The quantum defect of the 1s ns series around a charge 8 with an inner particle of mass 3 and charge −1

In atomic units and in the continuum, with a fixed centre, H = p₁²/6 + p₂²/2 − 8/r₁ − 8/r₂ + 1/r₁₂. Write its levels with L = 0 and even parity as −96 + εₙ, for n = 1, 2, …, and bound εₙ.

Final and intermediate bounds are rounded outwards (lower ones down, upper ones up), with their coefficients rounded in the safe direction. Gaps come from the printed bounds.

1. Projection. Let P put particle 1 in e^(−24r), at −96. States orthogonal to P lie above −24 − 32 = −56 even without repulsion. As ⟨r₁²⟩ = 1/192 ≤ 0.0722², Pr₁₂P ≤ √(r² + 0.0722²)P, with r = r₂. By Cauchy–Schwarz 1/r₁₂ ≥ P(Pr₁₂P)⁻¹P, so the εₙ lie above the s levels of V = −8/r + 1/√(r² + 0.0722²).

2. Tangents. With y = r/0.0722, the repulsion is 0.0722f(y)/r², where f = y²/√(1 + y²). Its slope y(y² + 2)/(1 + y²)^(3/2) rises until y = √2 and then stays above 1, so f lies above its tangents of slope at most 1, whose coefficients are rounded down here. Each gives a Coulomb potential with a 1/r² term, which is solved by lowering ℓ and n by some δ. The rows include the best of six tangents tried.
At y = 5/12, the line 0.712y − 0.137 gives V ≥ −7.288/r − 0.00990/r², δ = 0.5 − √(0.5² − 0.0198) ≤ 0.0203 and ε₁ ≥ −7.288²/(2·0.9797²) ≥ −27.67.
At y = 8/15, the line 0.836y − 0.196 gives V ≥ −7.164/r − 0.0142/r², δ = 0.5 − √(0.5² − 0.0284) ≤ 0.0293 and ε₁ ≥ −7.164²/(2·0.9707²) ≥ −27.24.
At y = 3/4, the line 0.984y − 0.288 gives V ≥ −7.016/r − 0.0208/r², δ = 0.5 − √(0.5² − 0.0416) ≤ 0.0435 and ε₁ ≥ −7.016²/(2·0.9565²) ≥ −26.91.
At y² = (√5 − 1)/2, the line y − 0.301 gives V ≥ −7/r − 0.0218/r², δ = 0.5 − √(0.5² − 0.0436) ≤ 0.0457 and ε₁ ≥ −7²/(2·0.9543²) ≥ −26.91.

3. Trial states. The cloud of e^(−24r) has the potential 1/r − (24 + 1/r)e^(−48r) < 1/r. So outer orbitals of charge 7 give εₙ ≤ −49/(2n²), by min–max. For e^(−7r) the exponential term takes off a further (7/31)³·(24 + 31) ≥ 0.63, so ε₁ ≤ −49/2 − 0.63 = −25.13.

Result: −26.91 ≤ ε₁ ≤ −25.13. Relative to the fully screened binding energy, 49/2, the gaps are 10.4% (slope 0.712), 8.6% (slope 0.836), 7.3% (slope 0.984) and 7.3% (slope 1). Higher up, with the best of these lines each time:
−6.42 ≤ −7²/(2·1.9543²) ≤ ε₂ ≤ −49/8 ≤ −6.12
−2.808 ≤ −7²/(2·2.9543²) ≤ ε₃ ≤ −49/18 ≤ −2.722
−0.999 ≤ −7²/(2·4.9543²) ≤ ε₅ ≤ −49/50 = −0.98
−0.06154 ≤ −7²/(2·19.9543²) ≤ ε₂₀ ≤ −49/800 = −0.06125
Every member's quantum defect lies between 0 and 0.0457.